At which order in the interaction does each density-matrix bound fail? FBP⁻, (6e, 6o)

The model geometry is linear, with these bond lengths in Å: B–F 1.34; B–P 1.69. H is the Coulomb Hamiltonian of 6 electrons in the 6 active orbitals of a ¹A₁ CASSCF/cc-pVDZ solution, with 12 inner orbitals (8 a₁, 2 b₁, 2 b₂) kept full. The orbitals listed are the canonical Hartree–Fock orbitals of this H. This finite model is defined by its integrals in double precision, and its lower bounds say nothing about the continuum.

Orbitals (C2v labels; main atomic weights):
1 (a₁): σ(B–F); F 2p 73%, B 2p 14%
2 (b₁), 3 (b₂): π(B–P); P 3p 67%, B 2p 31%
4 (b₁), 5 (b₂): π*(B–P); B 2p 61%, P 3p 32%
6 (a₁): σ*(B–F); B 2p 32%, B 2s 23%, non-valence 25%

The determinant Φ with occupations |222000⟩ lies at −464.8918 hartree. E is H's lowest singlet eigenvalue, in millihartree (mEh) from there, and −E will be called the correlation energy. Now let F be Φ's Fock operator and H(λ) = F + λ(H − F), with integrals again in double precision. E(λ) is its lowest singlet eigenvalue minus ⟨Φ|H(λ)|Φ⟩. How do the lower bounds on E(λ)/λ² depend on λ?

Energy bounds are rounded outwards (lower ones down, upper ones up). The gaps and percentages that follow come from the printed numbers.

⟨H⟩ is linear in the one- and two-electron density matrices (the moments), so its minimum under conditions that every state obeys is a lower bound, here certified in interval arithmetic. The minimizing moments are called the optimum. With annihilators a, occupations n = a†a and their total N, ⟨B†B⟩ ≥ 0 for any linear combination B of monomials aa (D), a†a† (Q) or a†a (G). For aaa (T1) or a†aa (T2), the three-electron terms cancel in ⟨B†B + BB†⟩ ≥ 0. The moments are spin-invariant, and obey the sum rules ⟨X(N − 6)⟩ = ⟨XS_z⟩ = 0 for X = 1 or a†a.

The orbital energies are −767, −69, −69, 436, 436, 1162 mEh. As λ → 0, E/λ² tends to the MP2 energy. In it, moving electrons i,j → a,b gives −c(x² + y² − xy)/Δ, with the repulsion integrals x = (i,a|j,b) and y = (i,b|j,a), the rise Δ in orbital energies, and c = 1, 2 or 4 orderings of the indices. The largest terms are:
2,3 → 4,5: (2,4|3,5) = −68 and (2,5|3,4) = −9, so −4×(68² + 9² − 68×9)/1010 = −16.2
1,1 → 6,6: (1,6|1,6) = 220, so −220²/3858 = −12.5
2,2 → 4,4: (2,4|2,4) = 87, so −87²/1010 = −7.5
3,3 → 5,5: (3,5|3,5) = 87, so −87²/1010 = −7.5
From unrounded integrals, all terms add up to −44.48 (uncertified).

Bounds on E/λ², from above by the numerically exact full-CI state Ψ, with each gap as a share of that correlation energy. Pauli caps each spin orbital at one electron, and – was not solved.
λ | weight of Φ | upper | D+Pauli | DQ | DG | DQG | DQG+T1 | DQG+T1+T2
1/32 | 0.99997 | −44.8077 | −25464 (56730%) | −131.1 (193%) | −46.003 (2.7%) | −45.182 (0.84%) | −44.8150 (0.016%) | –
1/16 | 0.99986 | −45.1469 | −13083 (28879%) | −131.5 (191%) | −46.358 (2.7%) | −45.527 (0.84%) | −45.1555 (0.019%) | –
1/8 | 0.9994 | −45.8457 | −6894 (14937%) | −132.6 (189%) | −47.096 (2.7%) | −46.246 (0.87%) | −45.8611 (0.034%) | −45.8463 (0.0013%)
1/4 | 0.9976 | −47.3308 | −3797 (7922%) | −137.0 (189%) | −48.682 (2.9%) | −47.795 (0.98%) | −47.3786 (0.10%) | −47.3350 (0.0089%)
1/2 | 0.9888 | −50.6994 | −2232 (4302%) | −149.1 (194%) | −52.368 (3.3%) | −51.405 (1.4%) | −50.902 (0.40%) | −50.7345 (0.069%)
1 | 0.938 | −59.637 | −1398 (2244%) | −180.9 (203%) | −62.65 (5.1%) | −61.594 (3.3%) | −60.691 (1.8%) | −60.023 (0.65%)
2 | 0.174 | −112.06 | −1077 (861%) | −397 (254%) | −122.71 (9.5%) | −118.42 (5.7%) | −116.55 (4.0%) | −116.05 (3.6%)
−1/2 | 0.9929 | −39.9369 | −2311 (5687%) | −141.7 (255%) | −41.174 (3.1%) | −40.508 (1.4%) | −40.0709 (0.34%) | −39.9420 (0.013%)
−1 | 0.975 | −36.5507 | −1376 (3665%) | −163.1 (346%) | −38.040 (4.1%) | −37.463 (2.5%) | −36.959 (1.1%) | −36.5780 (0.075%)
seconds at λ = 1 | – | – | 0.01 | 0.02 | 0.03 | 0.04 | 0.06 | 0.2

If a gap in E goes as λᵖ, then doubling λ multiplies the gap in E/λ² by 2ᵖ⁻².
conditions | λ | p
D+Pauli | 1/32 to 1/16 | 2 + log₂(13037.8531/25419.1923) = 1.0
DQ | 1/32 to 1/16 | 2 + log₂(86.3531/86.2923) = 2.0
DG | 1/32 to 1/16 | 2 + log₂(1.2111/1.1953) = 2.0
DQG | 1/32 to 1/16 | 2 + log₂(0.3801/0.3743) = 2.0
DQG+T1 | 1/32 to 1/16 | 2 + log₂(0.0086/0.0073) = 2.2
DQG+T1+T2 | 1/4 to 1/2 | 2 + log₂(0.0351/0.0042) = 5.1
To judge by these couplings: D+Pauli fails already at first order; DQ, DG, DQG and DQG+T1 get the second-order (MP2) term wrong; DQG+T1+T2 has an error that falls much faster than λ².

An eigenvalue is the least value of a condition's mean square over B with coefficients of norm 1. These are uncertified, like the moments below (– if above −10⁻⁵).
λ | 1/8 | 1/4 | 1/2 | 1 | 2 | −1/2 | −1
G at the DQ optimum | −0.0073 | −0.034 | −0.15 | −0.57 | −1.9 | −0.087 | −0.36
T1 at the DQG optimum | – | −0.00005 | −0.00028 | −0.0025 | −0.034 | −0.00035 | −0.0013
T2 at the DQG optimum | −0.00001 | −0.00006 | −0.00038 | −0.0035 | −0.053 | −0.00062 | −0.0024

At λ = 1/4, the DQ optimum violates G, for example on orbitals 2, 3 [π(B–P)] and 4, 5 [π*(B–P)]. Take B₁ = a†₄↓a₂↓, B₂ = a†₅↑a₃↑ and B₃ = a†₂↑a₄↑.
rounded mean of | Ψ | DQ
B₁†B₁ = n₂↓(1−n₄↓) = n₂↓ − n₂↓n₄↓ | 0.9989 | 0.9966
B₂†B₂ = n₃↑(1−n₅↑) = n₃↑ − n₃↑n₅↑ | 0.9989 | 0.9966
B₃†B₃ = (1−n₂↑)n₄↑ = n₄↑ − n₂↑n₄↑ | 0.0011 | 0.0034
B₁†B₂ = a†₂↓a₄↓a†₅↑a₃↑ = −a†₂↓a†₅↑a₄↓a₃↑ | −0.0007 | 0.0000
B₁†B₃ = a†₂↓a₄↓a†₂↑a₄↑ = a†₂↑a†₂↓a₄↓a₄↑ | −0.0233 | −0.0614
B₂†B₃ = a†₃↑a₅↑a†₂↑a₄↑ = a†₂↑a†₃↑a₅↑a₄↑ | 0.0150 | 0.0581
For B = B₁ − B₂ + 12B₃, the last column gives ⟨B†B⟩ = 0.9966 + 0.9966 + 144×0.0034 − 2×0.0000 − 24×0.0614 − 24×0.0581 = −0.3852, against 1.2384 in Ψ.

At λ = 1/4, the DQG optimum violates T1, for example on orbitals 1 [σ(B–F)], 4 [π*(B–P)] and 6 [σ*(B–F)]. For B = a₆↑a₄↓a₁↑ (braces are anticommutators), {B†, B} = n₁↑n₄↓n₆↑ + (1−n₁↑)(1−n₄↓)(1−n₆↑) = 1 − n₁↑ − n₄↓ − n₆↑ + n₁↑n₄↓ + n₁↑n₆↑ + n₄↓n₆↑ has the mean 0.000001 in Ψ, but −0.000020 in that optimum.

At λ = 2, the DQ optimum violates G, for example on orbitals 4, 5 [π*(B–P)]. Take B₁ = a†₅↓a₄↓ and B₂ = a†₄↑a₅↑.
rounded mean of | Ψ | DQ
B₁†B₁ = n₄↓(1−n₅↓) = n₄↓ − n₄↓n₅↓ | 0.314 | −0.100
B₂†B₂ = (1−n₄↑)n₅↑ = n₅↑ − n₄↑n₅↑ | 0.314 | −0.100
B₁†B₂ = a†₄↓a₅↓a†₄↑a₅↑ = a†₄↑a†₄↓a₅↓a₅↑ | −0.025 | −0.349
The last column's −0.100 for B₁ is already impossible, and the cross term makes it worse. For B = B₁ + B₂, ⟨B†B⟩ = −0.100 − 0.100 − 2×0.349 = −0.898, against 0.578 in Ψ.

At λ = 2, the DQG optimum violates T1, for example on orbitals 2, 3 [π(B–P)] and 5 [π*(B–P)]. Take B₁ = a₅↓a₅↑a₂↑ and B₂ = a₃↓a₃↑a₂↑.
rounded mean of | Ψ | DQG
{B₁†, B₁} = n₂↑n₅↑n₅↓ + (1−n₂↑)(1−n₅↑)(1−n₅↓) = 1 − n₂↑ − n₅↑ − n₅↓ + n₂↑n₅↑ + n₂↑n₅↓ + n₅↑n₅↓ | 0.368 | 0.439
{B₂†, B₂} = n₂↑n₃↑n₃↓ + (1−n₂↑)(1−n₃↑)(1−n₃↓) | 0.274 | 0.126
{B₁†, B₂} = [n₂↑ + (1−n₂↑)]a†₅↑a†₅↓a₃↓a₃↑ = a†₅↑a†₅↓a₃↓a₃↑ | −0.310 | −0.255
In the last column the cross term's size exceeds the Cauchy–Schwarz limit √(0.439×0.126) = 0.235. For B = B₁ + 2B₂, ⟨B†B + BB†⟩ = 0.439 + 4×0.126 − 4×0.255 = −0.077, against 0.224 in Ψ.

At λ = −1, the DG optimum violates Q, for example on orbitals 2, 3 [π(B–P)] and 4, 5 [π*(B–P)]. Take B₁ = a†₅↑a†₅↓, B₂ = a†₄↑a†₄↓, B₃ = a†₂↑a†₂↓ and B₄ = a†₃↑a†₃↓.
rounded mean of | Ψ | DG
B₁†B₁ = (1−n₅↑)(1−n₅↓) = 1 − n₅↑ − n₅↓ + n₅↑n₅↓ | 0.9823 | 0.9823
B₂†B₂ = (1−n₄↑)(1−n₄↓) = 1 − n₄↑ − n₄↓ + n₄↑n₄↓ | 0.9823 | 0.9823
B₃†B₃ = (1−n₂↑)(1−n₂↓) = 1 − n₂↑ − n₂↓ + n₂↑n₂↓ | 0.0050 | 0.0057
B₄†B₄ = (1−n₃↑)(1−n₃↓) = 1 − n₃↑ − n₃↓ + n₃↑n₃↓ | 0.0050 | 0.0057
B₁†B₂ = a₅↓a₅↑a†₄↑a†₄↓ = a†₄↑a†₄↓a₅↓a₅↑ | 0.0008 | 0.0024
B₁†B₃ = a₅↓a₅↑a†₂↑a†₂↓ = a†₂↑a†₂↓a₅↓a₅↑ | 0.0059 | 0.0132
B₁†B₄ = a₅↓a₅↑a†₃↑a†₃↓ = a†₃↑a†₃↓a₅↓a₅↑ | 0.0686 | 0.0755
B₂†B₃ = a₄↓a₄↑a†₂↑a†₂↓ = a†₂↑a†₂↓a₄↓a₄↑ | 0.0686 | 0.0755
B₂†B₄ = a₄↓a₄↑a†₃↑a†₃↓ = a†₃↑a†₃↓a₄↓a₄↑ | 0.0059 | 0.0132
B₃†B₄ = a₂↓a₂↑a†₃↑a†₃↓ = a†₃↑a†₃↓a₂↓a₂↑ | 0.0008 | 0.0003
For B = B₁ + B₂ − 9B₃ − 9B₄, the last column gives ⟨B†B⟩ = 0.9823 + 0.9823 + 81×0.0057 + 81×0.0057 + 2×0.0024 − 18×0.0132 − 18×0.0755 − 18×0.0755 − 18×0.0132 + 162×0.0003 = −0.2518, against 0.2238 in Ψ.

The DQ gap is 40 times the DG gap with repulsion (λ = 1), and 85 times it with attraction (λ = −1).